The best order of 6 unequal screened charges in a linear harmonic trap

6 classical particles move on the x axis: 5 of kind A (charge q = 2, trap energy x²) and 1 of kind B (charge q = 9, trap energy 4.5x²). A pair at distance r adds qq′ exp(−r)/r. Find the order in the ground state, and enclose its energy E₀.

Bounds, including the cost of other orders, are rounded outwards (lower ones down, upper ones up), and the closest rival's energy down and its slack up. Percentages come from the printed bounds.

Clusters first. Write each trap energy as kx²/2. The k total 19, so Lagrange's identity bounds the trap energy below by Σ_pairs kk′r²/38, and each pair can be minimized alone.
pair | number | energy | best r | minimum
AA | 10 | (2/19)r² + 4 exp(−r)/r | 1.983 | 0.6916
AB | 5 | (9/19)r² + 18 exp(−r)/r | 1.983 | 3.1122
So E₀ ≥ 22.47. The sum of a triple's three such pair energies has the minimum (certified as below) AAA 2.671 (×10), ABA 7.766 (×10). Each pair lies in 4 triples, and dividing the total by 4 gives E₀ ≥ 26.09. The 15 clusters of 4, divided by 6, give 30.53. The 6 clusters of 5, divided by 4, give 33.70.

In a fixed order each pair energy is convex in x′ − x, so it lies above its tangent at trial positions, a constant force qq′ e⁻ʳ(1 + r)/r². The particles then decouple. With G the net force on one from the others, minimizing kx²/2 − Gx gives E ≥ E_trial − Σ (kx − G)²/(2k) for that whole order. Take AAABAA at −2.61, −1.72, −0.95, 0.27, 1.58, 2.49. For each later particle, a row gives the distance, the pair energy and the force on that particle.
A₁ | 0.89, 1.8456, 3.919 | 1.66, 0.4582, 0.734 | 2.88, 0.3508, 0.473 | 4.19, 0.0145, 0.018 | 5.1, 0.0048, 0.006
A₂ | 0.77, 2.4053, 5.529 | 1.99, 1.2364, 1.858 | 3.3, 0.0447, 0.058 | 4.21, 0.0141, 0.017
A₃ | 1.22, 4.3559, 7.926 | 2.53, 0.1259, 0.176 | 3.44, 0.0373, 0.048
B₄ | 1.31, 3.7075, 6.538 | 2.22, 0.8806, 1.277
A₅ | 0.91, 1.7693, 3.714
particle | G | kx | slack
A₁ | −5.15 | −5.22 | 0.0012
A₂ | −3.543 | −3.44 | 0.0027
A₃ | −1.887 | −1.9 | 4.2×10⁻⁵
B₄ | 2.442 | 2.43 | 8.0×10⁻⁶
A₅ | 3.076 | 3.16 | 0.0018
A₆ | 5.062 | 4.98 | 0.0017
The rows' pair energies sum to 2.6739 + 3.7005 + 4.5191 + 4.5881 + 1.7693, and the trap adds 19.6976. The minimum for AAABAA is therefore in [36.9410, 36.9485].

trial for AAABAA | lower | upper | gap/E₀
equal spacing 1 from −2.7, matched to the equilibrium | 0.5 | 40 | 107%
equilibrium rounded to 0.1 | 34.2 | 37.1 | 7.8%
equilibrium rounded to 0.01 | 36.9410 | 36.9485 | 0.020%
equilibrium rounded to 0.001 | 36.947864 | 36.947956 | 0.00025%
Measured from the final upper bound, the cluster bounds leave 39%, 29%, 17% and 8.8%.

The closest rival, AAAABA, taken at −2.69, −1.82, −1.08, −0.37, 0.81, 2.32, has the unbalanced forces −0.014, −0.077, 0.107, −0.051, 0.073, −0.048, so it can't go below its energy less its slack, 38.343 − 0.006 = 38.337. Certifying all 3 orders (up to reflection) at their equilibria, in interval arithmetic, took under 0.01 s.
rank | order | spacings | E, at least
1 | AAABAA | 0.88, 0.77, 1.22, 1.31, 0.92 | 36.947950
2 | AAAABA | 0.87, 0.74, 0.71, 1.18, 1.51 | 38.34
3 | AAAAAB | 0.86, 0.73, 0.68, 0.68, 1.17 | 41.36
The first equilibrium's energy is at most 36.947951. So 36.947950 ≤ E₀ ≤ 36.947951, and the ground state is AAABAA. Any inequivalent order costs at least 1.3 more, about 3.5% of E₀.